Inner projections for two particles on a 3-sphere, with Lorentzian repulsion

Two spin-½ fermions on the surface of a 3-sphere in ℝ⁴ have H = −½(∇₁² + ∇₂²) + V, with V = 5/(0.25 + r²) along the chord r, for unit radius. E is the lowest level of symmetry ³Dᵉ, whose states are functions of r times x₁y₁ − x₂y₂.

Bounds are rounded outwards (lower ones down, upper ones up). Gaps come from the printed numbers.

Write the state as f(r) times the free state with orbital momenta 0 and 2. On f, H = 4 + K + V, and means ⟨…⟩ have the weight r⁴(4 − r²)^(3/2) on [0, 2]. Here Krᵏ = ¼k(k + 8) rᵏ − k(k + 3) rᵏ⁻², so Kr² = −10 + 5r² and Kr³ = −18r + (33/4)r³. Its levels are 0, 5, 12, … ⟨Krᵏ⟩ = 0 and ⟨r⟩ = μ = (4096/945)/π ≈ 1.379680 give ⟨r²⟩ = 2, ⟨r³⟩ = (24/11)μ, ⟨r⁴⟩ = 14/3, ⟨r⁵⟩ = (768/143)μ, ⟨r⁶⟩ = 12, ⟨r⁷⟩ = (2048/143)μ and ⟨r⁸⟩ = 33.

Schwarz's inequality gives V ≥ |g⟩⟨g|/⟨g²/V⟩ for any g. Choosing g = (K − ε)f makes this weaker repulsion solvable: it lifts as many of K's levels above ε as the quadratic form G = ⟨fg⟩ + ⟨g²/V⟩ has negative directions. Try f = 1, with Kf = 0 and 1/V = (0.25 + r²)/5:
⟨(0.25 + r²)f²⟩ = ⟨1/4 + r²⟩ = 1/4 + 2 = 9/4.
So G = (9/20)ε² − ε, negative from 0 to 2.222. Hence E − 4 ≥ 2.222.

At ε = 2.407, one level must be lifted:
f = 1 + 1.1r² − 0.23r³
g = −13.407 + 4.14r + 2.8523r² − 1.34389r³
⟨fg⟩ ≈ ⟨−13.407 + 4.14r − 11.8954r² + 6.29372r³ + 2.18533r⁴ − 2.134308r⁵ + 0.3090947r⁶⟩ ≈ −14.4478
⟨g²/V⟩ ≈ ⟨8.987382 − 5.550498r + 32.98243r² − 19.21939r³ − 12.01798r⁴ + 11.5471r⁵ − 0.5080568r⁶ − 1.533271r⁷ + 0.3612081r⁸⟩ ≈ 14.4439.
G ≈ −0.0039 < 0, so E − 4 ≥ 2.407. Bazley's projection on 1, 2, 4, 8 and 16 of K's eigenfunctions gives 2.222, 2.392, 2.40833, 2.4089872 and 2.408991947.

Building f from the first n of 1, r², r³, …, with Rayleigh–Ritz in the same, encloses E − 4. Gaps are relative to V's shift of this level, about 2.41.
n | lower | upper | gap | time
2 | 2.392 | 2.416 | 1.0% | 9 ms
3 | 2.4077 | 2.4093 | 0.066% | 10 ms
4 | 2.408923 | 2.409002 | 0.0033% | 10 ms
6 | 2.40899137 | 2.40899201 | 2.7×10⁻⁵% | 30 ms
8 | 2.408991866 | 2.408991953 | 3.6×10⁻⁶% | 40 ms
So, with Bazley's lower bound, 6.408991947 ≤ E ≤ 6.408991953.